Heat-bath dynamics of sequences of 4 letters with forbidden neighbours

Each site of an infinite chain holds one of a, b, c, d. There may be no string ad, bb, ca, cb, cc or db. All allowed configurations have equal weight. At rate 1 each site is redrawn given all the others. Bound the generator's gap Δ in equilibrium.

All bounds are rounded outwards (lower ones down, upper ones up). The percentage width comes from the printed bounds.

Minus the generator is H = Σhᵢ, with projectors hᵢ = 1 − (conditional average over site i). In each context, with a dot for that site, the odds of a:b:c:d are
1:1:0:0 in a·a a·c
0:1:1:0 in a·d
1:0:0:1 in b·a b·c d·a d·c
0:0:1:1 in b·d d·d
Elsewhere its value is forced.
The moves connect all fillings of 3 or more sites, so only constants are invariant.

H² is H plus anticommutators, and only nearby ones can be negative. They obey {hᵢ,hⱼ} ≥ −c(hᵢ + hⱼ), with c the largest canonical correlation below 1 between the two sites, given the rest. The leading cases, one for each nonzero value:
context | joint weights | c²
a··a | [[1,1,0,0], [1,0,0,1], [0,0,0,1], [0,0,0,0]] | 16x² − 12x + 1 = 0, x = (3 + √5)/8
So c ≤ 0.81: H² ≥ (1 − 2c)H has coefficient −0.62 and fails.

The transfer matrix on a, b, c, d is [[1,1,1,0], [1,0,1,1], [0,0,0,1], [1,0,1,1]]. From x²(x² − 2x − 1) = 0 its top eigenvalue is 1 + √2, with left vector (1, 0.4142, 1, 1) and right (1, 1, 0.4142, 1). Unrounded, these give P(aa) = 0.146, P(ab) = 0.146, P(ac) = 0.0607, P(ba) = 0.0607, P(bc) = 0.0251, P(bd) = 0.0607, P(cd) = 0.146, P(da) = 0.146, P(dc) = 0.0607, P(dd) = 0.146, which add up to 1 before rounding.

Upper bounds. A test function Σₓe^(ikx)uₓ gives Δ ≤ f/S, its Dirichlet form over its variance, per site. Below, [w] is 1 where the string w occurs and 0 elsewhere. For u = [a] − [d] at k = 0, f sums probability × rate × |change|² over one direction of each move that contributes: (b→a)a 0.0607 × 1/2 × 1; (b→a)c 0.0251 × 1/2 × 1; b(d→a)a 0.0251 × 1/2 × 4; b(d→a)c 0.0104 × 1/2 × 4; b(d→c)d 0.0251 × 1/2 × 1; d(d→a)a 0.0607 × 1/2 × 4; d(d→a)c 0.0251 × 1/2 × 4; d(d→c)d 0.0607 × 1/2 × 1. S is the Fourier sum of the covariances at all distances, and both come from unrounded values. The best few distinct bounds from each length of string, with k the best multiple of π/2 or π/3 for each u:
u | mean | covariance at distance 0, 1, … | k | S | f | Δ ≤
[a] | 0.354 | 0.229, 0.0214, −0.00368 | 0 | 0.2652 | 0.1036 | 0.391
[a] − [b] | 0.207 | 0.457, −0.104, −0.00736 | π | 0.6464 | 0.2626 | 0.407
[a] − [c] | 0.207 | 0.457, 0.0429, −0.00736 | 0 | 0.530 | 0.177 | 0.334
[a] − [d] | 0 | 0.707, 0.146, 0 | 0 | 1.000 | 0.3284 | 0.329
[ab] | 0.146 | 0.125, −0.0214, 0.00368 | π | 0.1768 | 0.07322 | 0.415
[da] | 0.146 | 0.125, −0.0214, −0.0214 | π/3 | 0.1261 | 0.05546 | 0.440
Optimizing u on 2, 3, 4, 5 sites (6, 14, 34, 82 parameters, 0.06 s) gives Δ ≤ 0.191, 0.17542, 0.174808, 0.174774 at k = 0.

Lower bounds. Let εₘ be the least nonzero level of m consecutive terms with the worst fixed boundary. Terms more than 1 apart commute, so their products are ≥ 0, and ‖h‖ ≤ 1. Squaring the block and adding its translates, as Knabe did, then gives Δ ≥ (mεₘ − 1)/(m − 1). Gosset and Mozgunov's weights j(m + 1 − j) on the terms give (28/27)(ε₆ − 3/28) at m = 6. A semidefinite program also finds a γ for which H² − γH splits into positive m-term pieces and positive distant products, so Δ ≥ γ.
m | largest matrix | εₘ ≥ | that boundary | Knabe | Gosset–Mozgunov | unknowns in the program | γ | seconds
2 | 5 | 0.1909 | a…a | none | none | 9 | fails (≈ −0.62) | 0.02
3 | 12 | 0.1728 | a…a | none | none | 96 | 0.119 | 0.08
4 | 29 | 0.1728 | a…b | none | none | 655 | 0.1734 | 0.3
5 | 70 | 0.1728 | c…b | none | 0.0327 | 4060 | 0.174716 | 14
6 | 169 | 0.1746 | a…b | 0.00952 | 0.0699 | – | not run | 0.1

So 0.174716 ≤ Δ ≤ 0.174774, a width of 0.033% of the upper bound.